¹³⁵Sn in the f7/2–p3/2–p1/2–h9/2–f5/2 shell model with a Gaussian force, spin 1/2

¹³⁵Sn is modelled as three neutrons outside an inert ¹³²Sn core, in the finite basis of the orbits 1f7/2, 2p3/2, 2p1/2, 0h9/2 and 1f5/2 at ε = 0, 0.9, 1.4, 1.6 and 2 MeV. They interact only through the force v exp(−r₁₂²/b²), for oscillator orbitals of length b, with v = −30 MeV in spin singlets and 6 MeV in triplets. Bound E, the lowest of the 24 levels with spin I = 1/2.

Bounds are rounded outwards (lower ones down, upper ones up). Gaps come from the printed numbers, and each set of other percentages is rounded to sum to 100%, counting any unlisted rest.

Some diagonal elements of the interaction V, in MeV:
f7/2–f7/2, J = 0, 2, 4, 6: −1.15, −0.42, −0.19, −0.08
f7/2–p3/2, J = 2…5: −0.81, −0.09, −0.25, 0.15
f7/2–p1/2, J = 3, 4: 0.08, −0.38
p3/2–p3/2, J = 0, 2: −1.23, −0.31
p3/2–p1/2, J = 1, 2: 0.15, −0.77
p1/2–p1/2, J = 0: −0.54
Between J = 0 pairs in f7/2, p3/2, p1/2, h9/2, f5/2, V ≈ [−1.15, −0.54, −0.41, −0.45, −1.21; −0.54, −1.23, −0.98, −0.20, −0.49; −0.41, −0.98, −0.54, −0.12, −0.32; −0.45, −0.20, −0.12, −0.99, −0.31; −1.21, −0.49, −0.32, −0.31, −0.80].

Average over all determinants of (f7/2)³. Pair counts times means of the unrounded V are 3·(−0.214) for f7/2–f7/2. With Σε = 0, this centroid, taken without regard to spin, is −0.64.

H is the sum over 3 pairs of V + (ε₁ + ε₂)/2, whose lowest eigenvalues are at least −2.322 (J = 0), −1.604 (J = 2), −1.003 (J = 4) and −0.572 (J = 6). So E ≥ 3·(−2.322) ≥ −6.97. By Sasaki's bound one pair state holds at most (3 − 1)/2 = one pair, so filling the multiplets gives E ≥ 1·(−2.322) + 2·(−1.604) ≥ −5.53.

Minimizing ⟨H⟩ over two-body density matrices that obey necessary conditions gives a lower bound. Coupled to good angular momentum, the matrix has 241 entries, with ⟨I²⟩ = 3/4. D, Q and G require ⟨O†O⟩ ≥ 0 for O = aa, a†a† and a†a, and T1 and T2 require ⟨O†O + OO†⟩ ≥ 0 for a†a†a† and a†a†a, in blocks labelled by the rank of O. Where a row's optimum clearly violates a block not yet imposed, one is named.
conditions | blocks, largest size | E ≥ | gap | violated eigenvalue | time
D | 9, 11 | −5.63 | 152% | G(1): −0.17 | 70 ms
DQ | 18, 11 | −5.63 | 152% | G(1): −0.17 | 0.1 s
DG | 19, 20 | −2.90 | 64% | T2(7/2): −0.0047 | 0.3 s
DQG | 28, 20 | −2.90 | 64% | T2(7/2): −0.0047 | 0.4 s
+T1 | 40, 65 | −2.90 | 64% | T2(7/2): −0.0047 | 3 s
+T2 | 53, 204 | −2.88 | 63% | – | 66 s
From above, diagonalization (417 states, 70 ms) gives −0.91. So −2.88 ≤ E ≤ −0.91 MeV, with the lower bound from the +T2 row, whose own certificate isn't printed. Gaps to that upper bound are shares of 3.11 MeV, the depth of V's lowest eigenvalue.

In the trial state, the DQG certificate's squares make up its gap of 1.99 MeV (G 94%, D 6%). Of its 10 G blocks, these matter most. Listed, from unrounded values, are the lowest eigenvalue at the DQ optimum, the MeV lost if the block is dropped, its squares' value in the trial state, and the main transitions in its leading square.
block | eigenvalue | loss | value | transitions
(1) | −0.17 | 0.88 | 0.68 | 42% f5/2→f7/2, 11% f7/2→f7/2, 10% p3/2→p3/2
(3) | −0.17 | 0.20 | 0.70 | 13% h9/2→f7/2, 11% f5/2→f7/2, 11% h9/2→h9/2
(5) | −0.14 | 0.061 | 0.08 | 20% h9/2→h9/2, 14% h9/2→f5/2, 14% p3/2→f7/2
(2) | −0.16 | 0.036 | 0.29 | 27% f5/2→f7/2, 21% h9/2→f7/2, 10% h9/2→f5/2
(4) | −0.14 | 0.0068 | 0.11 | 30% h9/2→f7/2, 25% f5/2→f7/2, 9% p1/2→f7/2

The orbits' occupations (uncertified), and the number of pairs in the fullest J = 0 state:
optimum | f7/2 | p3/2 | p1/2 | h9/2 | f5/2 | pairs
DQ | 1.39 | 0.70 | 0.28 | 0.32 | 0.32 | 2.50
DQG | 2.27 | 0.35 | 0.11 | 0.06 | 0.21 | 1.35
+T1 | 2.27 | 0.35 | 0.11 | 0.06 | 0.21 | 1.35
+T2 | 2.27 | 0.35 | 0.11 | 0.06 | 0.21 | 1.37
diagonalization | 1.67 | 0.25 | 0.85 | 0.05 | 0.18 | 0.84

With ⟨H⟩ ≤ −0.91 added, the last rung proves that the lowest state has, on average, 0.18 to 3.00 nucleons in f7/2, 0.00 to 2.44 in p3/2, 0.00 to 1.46 in p1/2, 0.00 to 1.37 in h9/2 and 0.00 to 1.49 in f5/2.